Exactly solvable pieces for the mixed-spin (1, 1/2) Heisenberg model on a bond-depleted triangular lattice, J = (1, 1, 1/2)

Spins 1 (A sites) and 1/2 (B sites) sit on an infinite triangular lattice with 1/9 of its bonds removed. Its 2D cell has three sites (A1, A2, B), and A1(1,0) is A1 shifted by (1,0) cells. Each cell's eight bonds form three symmetry classes:
class 1, J₁ = 1: A1–A1(1,0), A2–A2(1,0) (making chains)
class 2, J₂ = 1: A1–B, A1–B(1,0), A2–B, A2–B(−1,0) (making one-dimensional strands)
class 3, J₃ = 1/2: A1–A2(0,1), A1–A2(1,1) (making chains)
H = Σ J Sᵢ·Sⱼ counts each bond once, with ħ = 1. Bound the ground-state energy per site, e.

Decimal bounds are rounded outwards (lower ones down, upper ones up). Gaps and percentages come from the printed numbers.

Let cₖ be the mean of ⟨S·S⟩ over class k. The classes have 2/3, 4/3 and 2/3 bonds per site, so e = (2/3)c₁ + (4/3)c₂ + (1/3)c₃. An operator inequality on a small piece, averaged over its symmetry copies, constrains c₁, c₂ and c₃ in any state. Minimizing e under such constraints gives a lower bound. A piece's sites are numbered as listed, and a sum of spins shares its letter with its quantum number.

Single bonds allow −2 ≤ c₁, c₃ ≤ 1 for spins 1 and 1 and −1 ≤ c₂ ≤ 1/2 for spins 1/2 and 1, so e ≥ −10/3, with the optimum c = (−2, −1, −2).

Stars.
(a) On the four-arm star {B, A1, A2, A1(−1,0), A2(1,0)}, K = S₂+S₃+S₄+S₅ and T = S₁+K give S₁·K = (1/2)T(T+1) − (1/2)K(K+1) − 3/8, with minimum −5/2 at (K, T) = (4, 7/2) (next −2 at (3, 5/2), then −3/2 at (2, 3/2)). Its four bonds of class 2 give 4c₂ ≥ −5/2, which the last optimum's −4 violates.
(b) On the four-arm star {A1, B, B(1,0), A1(1,0), A1(−1,0)}, K = S₂+S₃+S₄+S₅ and T = S₁+K give S₁·K = (1/2)T(T+1) − (1/2)K(K+1) − 1, with minimum −4 at (K, T) = (3, 2) (next −3 at (2, 1), then −2 at (1, 0)). Its bonds 1–4, 1–5 (class 1) and 1–2, 1–3 (class 2) give 2c₁ + 2c₂ ≥ −4, which the last optimum's −6 violates.
(c) On the six-arm star {A1, B, B(1,0), A1(1,0), A1(−1,0), A2(0,1), A2(1,1)}, K = S₂+…+S₇ and T = S₁+K give S₁·K = (1/2)T(T+1) − (1/2)K(K+1) − 1, with minimum −6 at (K, T) = (5, 4) (next −5 at (4, 3), then −4 at (3, 2)). Its bonds 1–4, 1–5 (class 1), 1–2, 1–3 (class 2) and 1–6, 1–7 (class 3) give 2c₁ + 2c₂ + 2c₃ ≥ −6, which the last optimum's −10 violates.
By (a), (b) and (c), e = (1/6)(4c₂) + (1/6)(2c₁ + 2c₂) + (1/6)(2c₁ + 2c₂ + 2c₃) ≥ −5/12 − 2/3 − 1 = −25/12, now at c = (−11/8, −5/8, −1).

Simplices.
(d) On the triangle {A1, A1(−1,0), A2(0,1)}, T = S₁+S₂+S₃ gives S₁·S₂ + S₁·S₃ + S₂·S₃ = (1/2)T(T+1) − 3, with minimum −3 at T = 0 (next −2 at 1, then 0 at 2). Its bonds 1–2 (class 1) and 1–3, 2–3 (class 3) give c₁ + 2c₃ ≥ −3, which the last optimum's −27/8 violates.
(e) On the triangle {B, A1, A1(−1,0)}, T = S₁+S₂+S₃ gives S₁·S₂ + S₁·S₃ + S₂·S₃ = (1/2)T(T+1) − 19/8, with minimum −2 at T = 1/2 (next −1/2 at 3/2, then 2 at 5/2). Its bonds 2–3 (class 1) and 1–2, 1–3 (class 2) give c₁ + 2c₂ ≥ −2, which the last optimum's −21/8 violates.
By (a), (d) and (e), e = (1/12)(4c₂) + (1/6)(c₁ + 2c₃) + (1/2)(c₁ + 2c₂) ≥ −5/24 − 1/2 − 1 = −41/24, now at c = (−3/4, −5/8, −9/8).

Complete multipartite pieces.
(f) On the braced square {A1, A1(−1,0), B, A2(0,1)}, K = S₃+S₄ and T = S₁+S₂+K give S₁·S₂ + S₁·K + S₂·K = (1/2)T(T+1) − (1/2)K(K+1) − 2, with minimum −7/2 at (K, T) = (3/2, 1/2) (next −2 at (1/2, 1/2) and (3/2, 3/2), then −1/2 at (1/2, 3/2)). Its bonds 1–2 (class 1), 1–3, 2–3 (class 2) and 1–4, 2–4 (class 3) give c₁ + 2c₂ + 2c₃ ≥ −7/2, which the last optimum's −17/4 violates.
By (e) and (f), e = (1/2)(c₁ + 2c₂) + (1/6)(c₁ + 2c₂ + 2c₃) ≥ −1 − 7/12 = −19/12, now at c = (−3/2, −1/4, −3/4).

Pieces with weighted inner bonds.
(g) On the bow tie {B, A1, A1(−1,0), A2, A2(1,0)}, K = S₂+S₃, L = S₄+S₅, M = K+L and T = S₁+M give 2S₁·M + S₄·S₅ + S₂·S₃ = T(T+1) − M(M+1) + (1/2)L(L+1) + (1/2)K(K+1) − 19/4, with minimum −5 at (K, L, M, T) = (0, 1, 1, 1/2) and (1, 1, 2, 3/2) (next −4), up to swapping like groups of sites. Its bonds 2–3, 4–5 (class 1) and 1–2, 1–3, 1–4, 1–5 (class 2), counted with their weights, give 2c₁ + 8c₂ ≥ −5, which the last optimum's −5 just meets.
(h) On the bow tie {B, A1, A1(−1,0), A2, A2(1,0)}, K = S₂+S₃, L = S₄+S₅, M = K+L and T = S₁+M give 4S₁·M + S₄·S₅ + S₂·S₃ = 2T(T+1) − 2M(M+1) + (1/2)L(L+1) + (1/2)K(K+1) − 11/2, with minimum −8 at (K, L, M, T) = (1, 1, 2, 3/2), (1, 2, 3, 5/2) and (2, 2, 4, 7/2) (next −7 at (0, 1, 1, 1/2) and (0, 2, 2, 3/2)), up to swapping like groups of sites. Its bonds 2–3, 4–5 (class 1) and 1–2, 1–3, 1–4, 1–5 (class 2), counted with their weights, give 2c₁ + 16c₂ ≥ −8, which the last optimum's −7 satisfies.
(i) On the three-triangle windmill {A1, B, A1(−1,0), B(1,0), A1(1,0), A2(0,1), A2(1,1)}, K = S₂+S₃, L = S₄+S₅, M = S₆+S₇, N = K+L+M and T = S₁+N give 3S₁·N + 3S₆·S₇ + 2S₄·S₅ + 2S₂·S₃ = (3/2)T(T+1) − (3/2)N(N+1) + (3/2)M(M+1) + L(L+1) + K(K+1) − 29/2, with minimum −16 at (K, L, M, N, T) = (1/2, 1/2, 0, 1, 0), (1/2, 1/2, 1, 2, 1), (1/2, 3/2, 0, 2, 1), (1/2, 3/2, 1, 3, 2) and others (next −13). Its bonds 1–3, 1–5, 6–7 (class 1), 1–2, 1–4, 2–3, 4–5 (class 2) and 1–6, 1–7 (class 3), counted with their weights, give 9c₁ + 10c₂ + 6c₃ ≥ −16, which the last optimum's −41/2 violates.
By (g), (h) and (i), e = (5/72)(2c₁ + 8c₂) + (1/72)(2c₁ + 16c₂) + (1/18)(9c₁ + 10c₂ + 6c₃) ≥ −25/72 − 1/9 − 8/9 = −97/72, now at c = (−1, −3/8, −13/24).

Trial states give upper bounds.
Point the spins in a plane, with A1 at 0°, A2 at 130°, B at 245°, and turn them by 225° and 115° per cell along the two axes. Then c₁ = cos 135°, c₂ = (1/4)cos 110° + (1/4)cos 115° and c₃ = (1/2)cos 110° + (1/2)cos 115°, so e ≤ −0.8537.
Put the whole cell up, reversing with each step along the first axis. Then 2 of 2, 2 of 4 and 1 of 2 bonds are antiparallel, so c = (−1, 0, 0) and e ≤ −2/3 < −0.6666.
On each antiparallel bond of class 1 or 2, with i up and j down, now apply exp(−2iθ SˣᵢSʸⱼ), and write s = sin θ, u = cos θ. These gates commute, and a partner of spin S shortens a site's mean spin by u^(2S). Summing 2S over a site's partners gives m = 5 (A1, A2) and 4 (B). With g = uᵐ⁻¹, a gated bond's ⟨S·S⟩ is multiplied by gᵢgⱼ + s(gᵢ + gⱼ), and any other's by u^(2S) for each partner that its ends don't share:
  c₁ = −u⁸ − 2su⁴
  c₂ = (1/4)u⁵ − (1/4)u⁷ − (1/4)su³ − (1/4)su⁴
  c₃ = 0
At s = 0.26, c ≈ (−1.20788, −0.10084, 0) and e ≤ −0.9397.
Or isolate the two-arm stars {A1, B, A1(1,0)} and {A2, B(−1,0), A2(1,0)}, repeated by (2,0) and (1,−1). Rotation-averaged ground states make all other bonds vanish. On {A1, B, A1(1,0)}, K = S₂+S₃ and T = S₁+K give S₁·K = (1/2)T(T+1) − (1/2)K(K+1) − 1, with minimum −5/2 at (K, T) = (3/2, 1/2). So e ≤ (−2 × 5/2)/6 = −5/6 < −0.8333.

Each row keeps the pieces above it, except in the last column. Gaps run from the exact fractions above to the −0.9397 of the gated state, relative to its magnitude.
pieces added | inequalities kept for these pieces (the strongest for each left side) | e ≥ | gap | e ≥ from these and single bonds
single bonds | 6 | −3.3334 | 255% | −3.3334
stars | 16 | −2.0834 | 122% | −2.0834
simplices | 2 | −1.7084 | 82% | −1.8334
complete multipartite pieces | 4 | −1.5834 | 68% | −2.3334
pieces with weighted inner bonds | 102 | −1.3473 | 43% | −1.3473
The last column also rests on:
  4c₂ ≥ −3, from equal weights on the square {B, B(1,0), A1, A2(1,0)} (opposite corners first)
  for simplices, e = (1/3)c₂ + (1/6)(c₁ + 2c₃) + (1/2)(c₁ + 2c₂) ≥ −1/3 − 1/2 − 1 = −11/6
  for complete multipartite pieces, e = (1/2)c₁ + (1/4)(4c₂) + (1/6)(c₁ + 2c₂ + 2c₃) ≥ −1 − 3/4 − 7/12 = −7/3
Of the inequalities kept in all rows together, 114 aren't printed above, as no bound in the table needs them.

So −1.3473 ≤ e ≤ −0.9397. The gated state leaves slack 1.7775 in (g), 3.9708 in (h) and 4.1207 in (i). Multiplied by 5/72, 1/72 and 1/18, that is 30%, 14% and 56% of the gap of 0.4076. With e ≤ −0.9397, single bonds and the lettered inequalities force c₁ ≤ 0.384; −0.548 ≤ c₂ ≤ 0.364; c₃ ≥ −1.394.

Varying J₂ alone also uses:
  2c₁ ≥ −3, from equal weights on the two-arm star {A1, A1(1,0), A1(−1,0)}
  3c₁ + 2c₃ ≥ −5, from weights 1 (1–2, 1–3, 1–4, 1–5, 4–5) on the 5-site piece {A1, A1(1,0), A1(−1,0), A2(0,1), A2(1,1)}
  4c₁ + 6c₃ ≥ −8, from weights 2 (1–2, 1–3, 1–4, 1–5) and 1 (2–3, 4–5) on the bow tie {A1, A1(1,0), A2(1,1), A1(−1,0), A2(0,1)}
  6c₁ + 10c₂ ≥ −10, from weights 3 (1–2, 1–3, 1–4, 1–5) and 2 (2–3, 4–5) on the bow tie {A1, B, A1(−1,0), B(1,0), A1(1,0)}
  15c₁ + 20c₂ + 12c₃ ≥ −29, from weights 6 (1–2, 1–3, 1–4, 1–5, 1–6, 1–7), 4 (4–5, 6–7) and 3 (2–3) on the three-triangle windmill {A1, A2(0,1), A2(1,1), B, A1(−1,0), B(1,0), A1(1,0)}
The bound is then a broken line:
J₂ | optimal c | e ≥
0 to 5/8 | (−3/2, −1/10, −1/4) | −13/12 − (2/15)J₂
5/8 to 11/12 | (−15/14, −5/14, −13/28) | −73/84 − (10/21)J₂
11/12 to 23/12 | (−1, −3/8, −13/24) | −61/72 − (1/2)J₂
23/12 to 2 | (−2/3, −5/12, −8/9) | −20/27 − (5/9)J₂